Moments of a positive wave function for a sextic potential in two dimensions

(a) A particle in two dimensions has H = −∇² + V with V = r⁶ + 2r⁴ + 6r² (ħ²/2m = 1). E₀ is its lowest energy. Enclose E₀ by the method of Handy and Bessis, with no trial state.
(b) E₀ is its lowest energy with angular momentum ℓ = 2. The rest is as in (a).
(c) E₀ is its lowest energy with angular momentum ℓ = 3. The rest is as in (a).

Bounds are rounded outwards (lower ones down, upper ones up). Gaps and percentages come from the rounded numbers as printed.

(a) The ground state has no node, so work among radial states. Here ∇²ψ = ψ″ + ψ′/r, with weight r.

The lowest eigenfunction ψ is positive, so μₙ = (r²ⁿ e^(−r⁴/4 − r²/2), ψ) are moments of a positive measure; set μ₀ = 1. Moving H onto the test function gives Eμₙ = (H(r²ⁿ e^(−r⁴/4 − r²/2)), ψ), which fixes each next moment.

Eμ₀ = 2μ₀ + 9μ₁ gives μ₁ = (E − 2)/9. Now μ₁ ≥ 0, that is E ≥ 2.

Eμ₁ = −4μ₀ + 6μ₁ + 13μ₂ gives μ₂ = (E² − 8E + 48)/117. By Cauchy–Schwarz, μ₀μ₂ − μ₁² ≥ 0, that is −E² − 5E + 95 ≥ 0. Its real zeros are near −12.6 and 7.562. It is negative for E ≥ 7.6, so E₀ < 7.6.

Eμ₂ = −16μ₁ + 10μ₂ + 17μ₃ gives μ₃ = (E³ − 18E² + 336E − 896)/1989. By Cauchy–Schwarz, μ₁μ₃ − μ₂² ≥ 0, that is −E⁴ + 3E³ + 529E² − 1832E − 3968 ≥ 0. Its real zeros are near −23.1, −1.51, 5.0478 and 22.5. It is negative on [2, 5.04], so E₀ > 5.04.

Eμ₃ = −36μ₂ + 14μ₃ + 21μ₄ gives μ₄ = (E⁴ − 32E³ + 1200E² − 10496E + 41920)/41769. By Cauchy–Schwarz, μ₂μ₄ − μ₃² ≥ 0, that is −E⁶ + 19E⁵ + 1163E⁴ − 19024E³ + 17776E² − 405376E + 4336896 ≥ 0. Its real zeros are near −33.5, 6.0375, 15.0 and 36.8. It is negative on [6.04, 7.6], so E₀ < 6.04.

So 5.04 ≤ E₀ ≤ 6.04, a gap of 18% of the zero-point energy. Numerically (uncertified) E₀ ≈ 5.623. On the same scale the lower bounds 2.00 and 5.04 miss it by 64% and 10%, and the upper bounds 7.60 and 6.04 by 35% and 7.4%.

(b) Writing ψ = r²e^(2iθ)f(r) makes f a radial function in 6 dimensions, with ∇²f = f″ + 5f′/r and weight r⁵.

The lowest eigenfunction f is positive, so μₙ = (r²ⁿ e^(−r⁴/4 − r²/2), f) are moments of a positive measure; set μ₀ = 1. Moving H onto the test function gives Eμₙ = (H(r²ⁿ e^(−r⁴/4 − r²/2)), f), which fixes each next moment.

Eμ₀ = 6μ₀ + 13μ₁ gives μ₁ = (E − 6)/13. Now μ₁ ≥ 0, that is E ≥ 6.

Eμ₁ = −12μ₀ + 10μ₁ + 17μ₂ gives μ₂ = (E² − 16E + 216)/221. By Cauchy–Schwarz, μ₀μ₂ − μ₁² ≥ 0, that is −E² − E + 549 ≥ 0. Its real zeros are near −23.9 and 22.936. It is negative for E ≥ 23, so E₀ < 23.

Eμ₂ = −32μ₁ + 14μ₂ + 21μ₃ gives μ₃ = (E³ − 30E² + 984E − 6288)/4641. By Cauchy–Schwarz, μ₁μ₃ − μ₂² ≥ 0, that is −E⁴ + 15E³ + 1335E² − 15528E − 84600 ≥ 0. Its real zeros are near −34.6, −4.09, 15.792 and 37.9. It is negative on [6, 15.7], so E₀ > 15.7.

So 15.7 ≤ E₀ ≤ 23.0, a gap of 39% of the height above the bottom of the well. Numerically (uncertified) E₀ ≈ 18.79. On the same scale the lower bounds 6.0 and 15.7 miss it by 68% and 16%, and the upper by 22%.

(c) Writing ψ = r³e^(3iθ)f(r) makes f a radial function in 8 dimensions, with ∇²f = f″ + 7f′/r and weight r⁷.

Eμ₀ = 8μ₀ + 15μ₁ gives μ₁ = (E − 8)/15. Now μ₁ ≥ 0, that is E ≥ 8.

Eμ₁ = −16μ₀ + 12μ₁ + 19μ₂ gives μ₂ = (E² − 20E + 336)/285. By Cauchy–Schwarz, μ₀μ₂ − μ₁² ≥ 0, that is −E² + E + 956 ≥ 0. Its real zeros are near −30.4 and 31.423. It is negative for E ≥ 31.5, so E₀ < 31.5.

Eμ₂ = −40μ₁ + 16μ₂ + 23μ₃ gives μ₃ = (E³ − 36E² + 1416E − 11456)/6555. By Cauchy–Schwarz, μ₁μ₃ − μ₂² ≥ 0, that is −E⁴ + 21E³ + 1930E² − 30944E − 213824 ≥ 0. Its real zeros are near −41.1, −5.29, 21.305 and 46.1. It is negative on [8, 21.3], so E₀ > 21.3.

So 21.3 ≤ E₀ ≤ 31.5, a gap of 39% of the height above the bottom of the well. Numerically (uncertified) E₀ ≈ 26.23. On the same scale the lower bounds 8.0 and 21.3 miss it by 70% and 19%, and the upper by 20%.